Onsager's bound for 23 line charges in a round harmonic trap

23 classical line charges (or point vortices) move in a plane: 15 of kind A (charge q = 1, stiffness s = 1) and 8 of kind B (charge q = 3, stiffness s = 2). A pair at distance r has the energy −qq′ ln r, and the trap gives each particle qsρ²/2, where ρ is its distance from the centre. Enclose the lowest energy E₀.

Bounds are rounded outwards (lower ones down, upper ones up). Percentage gaps come from the printed bounds.

Onsager's idea is to smear each charge over a disc of radius a. By Newton's theorem that can only lower the repulsions, and it adds the self-energy q²(1/8 − ½ ln a). The result is a charged fluid, whose energy is convex in its density, so it can't lie below the fluid's equilibrium.

The fluid. A layer that encloses the charge y balances at ρ² = y/s, and adds (y/2)(1 − ln(y/s)) per unit charge, whose integral is y²(3/8 − ¼ ln(y/s)). Stiffer kinds lie inside, with empty gaps between them.
kind | y | ρ | energy
B | 0 to 24 | 0 to 3.464 | −141.8266
A | 24 to 39 | 4.899 to 6.245 | −581.0546
The total is −722.8812.

Smearing also raises a particle's trap energy by (1/4)qsa². The two costs are least at a² = q/s, when the disc has the fluid's density, and then total q²(3/8 − ½ ln a). The table uses the unrounded a.
kind | a | cost each | cost in all
A | 1 | 0.375 | 5.6250
B | 1.2247 | 2.462704 | 19.7016
Subtracting 25.3266 gives E₀ ≥ −748.208.

The best of 300 numerical descents gives −748.208 ≤ E₀ ≤ −747.271. Its particles lie at these ρ:
kind | fluid | crystal | 2a | median distance to the nearest particle of any kind
A | 4.90–6.24 | 15 at 5.56–5.58 | 2.00 | 2.30
B | 0.00–3.46 | 1 at 0.0001, 7 at 2.45 | 2.45 | 2.13

Overlapping discs account for 6.3% of the gap (uncertified, from unrounded values): 7 BB pairs within 2.45, the closest at 2.13. The rest is the smeared crystal's energy above the fluid's. Relative to Σq² = 87, the gap is 1.1%. Other shapes, each at its best size, do no better:
smearing | lower bound | gap
hollow rings | −752.41 | 5.9%
Gaussian clouds | −749.89 | 3.0%
discs of one radius, 1.175 | −748.49 | 1.4%